Cutting planes from counting electrons and coupling spins: 6 electrons in 6 orbitals of triplet 1,4-pentadiene with its C3–C4–C5–H12 dihedral at 92°

Triplet 1,4-pentadiene (C₅H₈, SMILES C=CCC=C, with its heavy atoms numbered from the left), turned about its C4–C5 bond so that the dihedral C3–C4–C5–H12 is 92° (from 177°). Bond lengths in Å: C4–C5 1.32; C1–H6 1.08. We keep 6 electrons in 6 localized ROHF/6-31G* orbitals of the triplet, and freeze the other 32. Filled in the mean field: 1 = σ(C1–H6), 2 = π(C4–C5). Half filled: 3 = p(C1), 4 = p(C2). Empty: 5 = π*(C4–C5), 6 = σ*(C1–H6).

H = Σ h_pq E_pq + ½ Σ (pq|rs)(E_pq E_rs − δ_qr E_ps), where E_pq = a_p†a_q + b_p†b_q, and a and b annihilate up and down electrons. Our bounds are for this finite model, defined by these rounded integrals, with h_pq = h_qp, (pq|rs) = (qp|rs) = (rs|pq) and all others zero. Repulsion integrals under 4 were replaced by their mean field. All energies are in millihartree.
h11 = −2356, h22 = −1365, h33 = −1836, h44 = −1547, h55 = −1158, h66 = −1426, h12 = 7, h13 = 1, h14 = 12, h15 = 2, h16 = −139, h23 = −1, h24 = 41, h25 = −72, h26 = 1, h34 = 1, h35 = 12, h36 = −1, h45 = −17, h46 = −45, h56 = −16
(11|11) = 688, (11|22) = 135, (11|33) = 466, (11|44) = 269, (11|55) = 145, (11|66) = 636, (22|22) = 441, (22|33) = 139, (22|44) = 192, (22|55) = 452, (22|66) = 134, (33|33) = 533, (33|44) = 298, (33|55) = 151, (33|66) = 460, (44|44) = 511, (44|55) = 212, (44|66) = 272, (55|55) = 498, (55|66) = 144, (66|66) = 638
(13|13) = 40, (14|14) = 15, (16|16) = 152, (24|24) = 8, (25|25) = 126, (36|36) = 26, (45|45) = 14, (46|46) = 14
(11|14) = −54, (11|15) = −5, (11|16) = 14, (11|24) = −12, (11|25) = 18, (11|35) = −12, (11|45) = 19, (11|46) = 37, (22|14) = 6, (22|24) = 24, (22|25) = −11, (22|26) = −5, (22|35) = 12, (22|45) = −32, (22|46) = −9, (33|14) = −8, (33|16) = 104, (33|24) = −14, (33|25) = 18, (33|35) = −15, (33|45) = 24, (33|46) = 6, (44|14) = 36, (44|15) = 5, (44|16) = 29, (44|24) = −27, (44|25) = 25, (44|26) = 4, (44|35) = −5, (44|45) = 50, (44|46) = −39, (44|56) = −7, (55|13) = 4, (55|14) = 8, (55|24) = 19, (55|25) = 32, (55|26) = −4, (55|35) = 13, (55|45) = −29, (55|46) = −11, (66|14) = −47, (66|15) = −4, (66|24) = −12, (66|25) = 17, (66|35) = −12, (66|45) = 20, (66|46) = 39
(13|36) = 27, (14|16) = 18, (14|45) = 5, (14|46) = −11, (16|35) = −4, (16|45) = 5, (16|46) = −23, (23|25) = 5, (24|25) = −19, (24|45) = −7, (25|45) = 11, (45|46) = −5

How far can a lower bound on the energy E of the lowest triplet be raised by linear inequalities that can be derived by hand, with no new matrix conditions? The variational 2-RDM (two-electron reduced density matrix) lower bound, or bootstrap, is a semidefinite program. Its unknowns are the one- and two-body moments (expectation values), and it minimizes ⟨H⟩ under conditions that the true state meets. The moments that it finds, the minimizer, need not be those of any state. They can be taken real, and averaged over spin rotations. For an open shell, averaging over rotations makes the program smaller but the bound weaker. We start with the sum rules ⟨N⟩ = 6, ⟨E_pq N⟩ = 6⟨E_pq⟩ and ⟨S²⟩ = 2, and with ⟨O†O⟩ ≥ 0 for every O that removes two electrons (the P condition), adds two (Q) or moves one (G). At each step we try several further conditions, and keep the cheapest that gains at least half as much as the best.

For orbital 1, say, α1 = a1†a1, β1 = b1†b1, α1′ = 1 − α1, n1 = E11, m1 = 2 − n1, q1 = n1 − 1, S1 is its spin, and z1 and s1 project on zero and single occupation. A configuration lists the number of electrons in each orbital. The upper bound comes from a trial state, here the lowest triplet eigenvector, at −6833.919. Its main configurations, with their weights rounded down, are 221100 93.6%, 201120 4.6%, 021102 0.67%, 211110 0.38%, 201210 0.28%, 121101 0.17%. Numbers are computed in floating point unless they are called proved. Proved bounds are rounded outwards. Unproved energies and gains can be off by 1 in their last digit, as we round them so that they add up. Working uses the printed numbers, an expectation value given without working uses the unrounded moments, and a 0 may be a small number rounded.

Step 1. P, Q and G give −6836.835, which leaves a gap of 2.916. We show a few of the moments, rounded, in units of 10⁻⁴. We mostly pick ones that differ a lot from the trial state's, or that a test below depends on.
moment | meaning | trial state | minimizer
z1 | σ(C1–H6) empty | 73 | 95
z2 | π(C4–C5) empty | 499 | 525
S1·S4 | spin correlation of σ(C1–H6) and p(C2) | 4 | −82
S2·S3 | spin correlation of π(C4–C5) and p(C1) | 12 | 239
S3·S5 | spin correlation of p(C1) and π*(C4–C5) | 6 | 61
S4·S5 | spin correlation of p(C2) and π*(C4–C5) | −29 | −197
E54 | an electron from p(C2) to π*(C4–C5) | −114 | −263
Against the trial state, the minimizer changes the terms of H that move no electrons by +6.02. Among the others, it saves most on moving an electron from p(C2) to π*(C4–C5) (−1.69), then a pair from σ(C1–H6) to σ*(C1–H6) (−1.40), then an electron from σ(C1–H6) to σ*(C1–H6) (−1.16).

To find the numbered tests, we scan thousands of simple inequalities at the minimizer, and pick a few that it breaks, favouring short ones with a large estimated gain. For contrast, we sometimes add one that it meets.

(1) X = β2′ + β3 − α2′ takes integer values, so X(X − 1) ≥ 0.
⟨½X(X − 1)⟩ = ⟨α2′ − α2′β2′ − α2′β3 + β2′β3⟩ = 557 − 525 − 360 + 200 = −128, which is impossible. The trial state gives 15.9.

(2) The spin of σ(C1–H6) can't pair fully with p(C2) and σ*(C1–H6) at once. They have spin j ≤ 1, and its product with a spin ½ is at least −(j + 1)/2. So S1·(S4 + S6) ≥ −s1.
⟨s1 + S1·S4 + S1·S6⟩ = 4 + (−82) + 0 = −78, which is impossible. The trial state gives 31. Mixing in 78/109 ≈ 72% of the trial state would repair it, so alone it can close at most that much of the gap.

(3) While p(C1) holds one electron, the other orbitals have spin ½ or 3/2, to make 1 in all. Then S3·S = ½(S² + S3² − (S − S3)²) is 1 or −½. So S3·S ≤ s3.
⟨S3·S⟩ = ⟨¾ s3 + S1·S3 + S2·S3 + S3·S4 + S3·S5 + S3·S6⟩ = ¾(9988) + 17 + 239 + 2461 + 61 + 17 = 10286
⟨s3 − S3·S⟩ = 9988 − 10286 = −298, which is impossible. The trial state gives 27.9.

A condition's cost is its number of Lagrange multipliers: one for an equation or inequality, and r(r + 1)/2 for each spin block with r rows, which makes 2034 for P, Q and G. Its gain is the rise in the bound when we add it and solve again.
condition | cost | gain
(1) alone | 1 | 0.138
(2) alone | 1 | 0.124
(3) alone | 1 | 0.186
(1), (2) and (3) | 3 | 0.301
(3) for every choice of orbitals | 6 | 0.342
(1) for every choice of orbitals | 30 | 0.271
(2) for every choice of orbitals | 60 | 0.255
We keep (3) alone, and the gap falls to 2.730.

Step 2.
moment | meaning | trial state | minimizer
S1·S3 | spin correlation of σ(C1–H6) and p(C1) | −6 | 16
S2·S3 | spin correlation of π(C4–C5) and p(C1) | 12 | 189
S2·S4 | spin correlation of π(C4–C5) and p(C2) | 2 | 135
S3·S5 | spin correlation of p(C1) and π*(C4–C5) | 6 | −138
E61² | a pair from σ(C1–H6) to σ*(C1–H6) | −1680 | −1770

(4) X = β4 + β5 − α2′ takes integer values, so X(X − 1) ≥ 0.
⟨½X(X − 1)⟩ = ⟨α2′ − α2′β4 − α2′β5 + β4β5⟩ = 555 − 329 − 522 + 235 = −61, which is impossible. The trial state gives 1.1.

(5) W = S1·S4 − 3 S1·S3 vanishes unless σ(C1–H6) has an unpaired electron. If only orbital 4 has one too, W ≥ −¾, and if only 3 has, W ≥ −¾. If both have, W is −½ in the quartet and ½ ± ½√13 in the doublets. So, rounding down, W ≥ −(11/8) s1.
⟨(11/8) s1 + S1·S4 − 3 S1·S3⟩ = (11/8)(2) + (−58) − 3(16) ≈ −103, which is impossible. The trial state gives 52. So alone it can close at most 103/155 ≈ 66% of the gap.

(6) The spin of p(C2) can couple to π(C4–C5) only while that holds one electron, and S2·S4 is −¾ in a singlet and ¼ in a triplet. So S2·S4 ≤ ¼ s2.
⟨¼ s2 − S2·S4⟩ = ¼(65) − 135 ≈ −119, which is impossible. The trial state gives 10.2.

condition | cost | gain
(4) alone | 1 | 0.079
(5) alone | 1 | 0.106
(6) alone | 1 | 0.104
(6) for every choice of orbitals | 30 | 0.256
(1) for every choice of orbitals | 30 | 0.171
(4) for every choice of orbitals | 60 | 0.217
(2) for every choice of orbitals | 60 | 0.119
(5) for every choice of orbitals | 120 | 0.254
We keep (6) for every choice of orbitals, and the gap falls to 2.474.

Step 3.
moment | meaning | trial state | minimizer
m1m2 | holes in σ(C1–H6) times holes in π(C4–C5) | 18 | 248
m1n6 | holes in σ(C1–H6) times electrons in σ*(C1–H6) | 314 | 372
S1·S4 | spin correlation of σ(C1–H6) and p(C2) | 4 | −35
E61 | an electron from σ(C1–H6) to σ*(C1–H6) | −26 | −35
E63² | a pair from p(C1) to σ*(C1–H6) | 0 | −18

(7) Let T = S1 + S4 + S6, the spin of σ(C1–H6), p(C2) and σ*(C1–H6), and X = s4 − s1 − s6. If just 4 is singly occupied, X = 1 and a spin is left over, so T² ≥ ¾. Otherwise X ≤ 0. So T² ≥ ¾X.
⟨T² − ¾X⟩ = ⟨(3/2) s1 + (3/2) s6 + 2 S1·S4 + 2 S1·S6 + 2 S4·S6⟩ = (3/2)(2) + (3/2)(2) + 2(−35) + 2(0) + 2(1) = −62, which is impossible. The trial state gives 93. So alone it can close at most 62/155 ≈ 40% of the gap.

(8) An orbital that is empty or doubly occupied acts as a spin ½ (Anderson's pseudospin), which adding a pair flips. W = ¼[(n3 − 1)(n6 − 1) − (E36² + E63²)] is a product of the pseudospins of p(C1) and σ*(C1–H6). It is ¼ or −¾ if neither is singly occupied, and otherwise 0. So W ≤ ¼(1 − s3).
⟨¼(1 − s3) − W⟩ = ⟨¼ + ¼ q3 − ¼ s3 − ¼ q3n6 + ½ E63²⟩ = 2500 + ¼(1) − ¼(9983) − ¼(18) + ½(−18) = −9, which is impossible. The trial state gives 1.3.

(9) X = α4 + β6 − α1′ takes integer values, so X(X − 1) ≥ 0.
⟨½X(X − 1)⟩ = ⟨α1′ − α1′α4 − α1′β6 + α4β6⟩ = 95 − 58 − 93 + 43 = −13, which is impossible. The trial state gives 3.4. So alone it can close at most 13/16.4 ≈ 79% of the gap.

condition | cost | gain
(7) alone | 1 | 0.023
(8) alone | 1 | 0.028
(9) alone | 1 | 0.020
(8) for every choice of orbitals | 30 | 0.044
(7) for every choice of orbitals | 60 | 0.023
(9) for every choice of orbitals | 60 | 0.029
(4) for every choice of orbitals | 60 | 0.029
(5) for every choice of orbitals | 120 | 0.029
The last addition has cut the gain of (4) for every choice of orbitals from 0.217 to 0.029. We keep (8) alone, and the gap falls to 2.446.

Step 4.
moment | meaning | trial state | minimizer
z1 | σ(C1–H6) empty | 73 | 93
m1m2 | holes in σ(C1–H6) times holes in π(C4–C5) | 18 | 237
m2n5 | holes in π(C4–C5) times electrons in π*(C4–C5) | 1983 | 2093
E61 | an electron from σ(C1–H6) to σ*(C1–H6) | −26 | −35
E31² | a pair from σ(C1–H6) to p(C1) | 0 | −21
Against the trial state, the minimizer changes the terms of H that move no electrons by +4.09. Among the others, it saves most on moving an electron from σ(C1–H6) to σ*(C1–H6) (−1.64), then a pair from π(C4–C5) to π*(C4–C5) (−1.20), then a pair from σ(C1–H6) to σ*(C1–H6) (−0.81).

(10) Let F be the part of H on π(C4–C5), p(C2) and π*(C4–C5), with the mean field of electrons outside (2 in orbital 1, 1 in orbital 3), which makes h22 = −956, h44 = −726, h55 = −717, h24 = 3, h25 = −18 and h45 = 45.
Diagonalizing it for each number of electrons and spin that can occur there, and rounding down to eighths, shows that F is at least: (0, 0) 0, (1, ½) −957.625, (2, 0) −1531.875, (2, 1) −1505.5, (3, ½) −1850.75, (3, 3/2) −1691, (4, 0) −1710.625, (4, 1) −1568.625, (5, ½) −1201.25, (6, 0) −220.
With X = n2 + n4 + n5 − 3 and T = S2 + S4 + S5, it follows that F ≥ L = −1891 − 57 X + 191 X² + 53 T². This is a subsystem constraint.
As plain numbers, the minimizer has ⟨F⟩ = −1850.09, ⟨X⟩ = 0, ⟨X²⟩ = 0.0022 and ⟨T²⟩ = 0.7591, so ⟨F − L⟩ = −1850.09 + 1891 + 57(0) − 191(0.0022) − 53(0.7591) ≈ 0.26, so it holds. The trial state gives 0.66.

(11) W = 3 S1·S5 + 2 S1·S4 vanishes unless σ(C1–H6) has an unpaired electron. If only orbital 5 has one too, W ≥ −9/4, and if only 4 has, W ≥ −3/2. If both have, W is 5/4 in the quartet and −5/4 ± ½√7 in the doublets. So, rounding down, W ≥ −(21/8) s1.
⟨(21/8) s1 + 3 S1·S5 + 2 S1·S4⟩ = (21/8)(2) + 3(−2) + 2(−35) ≈ −71, which is impossible. The trial state gives 68. So alone it can close at most 71/139 ≈ 51% of the gap.

(12) X = β1′ + α4 + α5 − α1′ − β2′ takes integer values, so X(X − 1) ≥ 0.
⟨½X(X − 1)⟩ = ⟨α1′ + β2′ − α1′β1′ + α1′β2′ − β1′β2′ − α1′α4 + β1′α4 − α1′α5 + β1′α5 − β2′α4 − β2′α5 + α4α5⟩ = 94 + 556 − 93 + 59 − 59 − 60 + 37 − 58 + 56 − 293 − 523 + 267 = −17, which is impossible. The trial state gives 15.2. So alone it can close at most 17/32.2 ≈ 53% of the gap.

(13) W = ¼[(n1 − 1)(n3 − 1) − (E13² + E31²)] is a product of the pseudospins of σ(C1–H6) and p(C1). It is ¼ or −¾ if neither is singly occupied, and otherwise 0. So W ≤ ¼(1 − s3).
⟨¼(1 − s3) − W⟩ = ⟨¼ − ¼ q3 − ¼ s3 + ¼ m1q3 + ½ E31²⟩ = 2500 − ¼(1) − ¼(9984) + ¼(9) + ½(−21) = −4.5, which is impossible. The trial state gives 0.2.

condition | cost | gain
(11) alone | 1 | 0.026
(12) alone | 1 | 0.024
(13) alone | 1 | 0.011
(13) for every choice of orbitals | 30 | 0.016
(4) for every choice of orbitals | 60 | 0.027
(11) for every choice of orbitals | 120 | 0.028
(5) for every choice of orbitals | 120 | 0.026
We keep (11) alone, and the gap falls to 2.420.

In one more step we solve with 9 conditions, but the one that we would keep narrows the gap by under 1%. We stop without it.

Erdahl's T1 condition is ⟨O†O + OO†⟩ ≥ 0 for any sum O of products of three annihilators. The three-body terms cancel. T2 is like T1, but for products of a creator followed by two annihilators. T2′ extends T2 by letting each of its two squares add its own single annihilators, on any of the same orbitals, to O.
These four additions cost 33, and close 17% of the gap. Leaving out each addition in turn would lose 0.011, 0.227, 0.025 and 0.026. For comparison, P, Q and G would leave 0.426 with all of T1 at a cost of 2695, or 0.023 with all of T2′ at a cost of 30201. On top of all of T2′, our inequalities would add next to nothing.

For the member of the multiplet with Sz = S, which S₊ annihilates, instead of the average over rotations, P, Q and G alone would cost 5772 and leave an energy gap of 0.180.

For the conditions that we kept, the Lagrange multipliers write H as a constant plus terms with nonnegative expectation values (a sum-of-squares certificate, too long to print). Rounding them and the trial state, checking in exact arithmetic and rounding the result outwards proves −6836.339 ≤ E ≤ −6833.918.
Evaluating the certificate in the trial state shows where the remaining gap is, rounded so as to add up: 0.258 in P, 0.132 in Q, 1.806 in G, 0.027 in (3), 0.145 in (6) for every choice of orbitals, 0.006 in (8) and 0.046 in (11).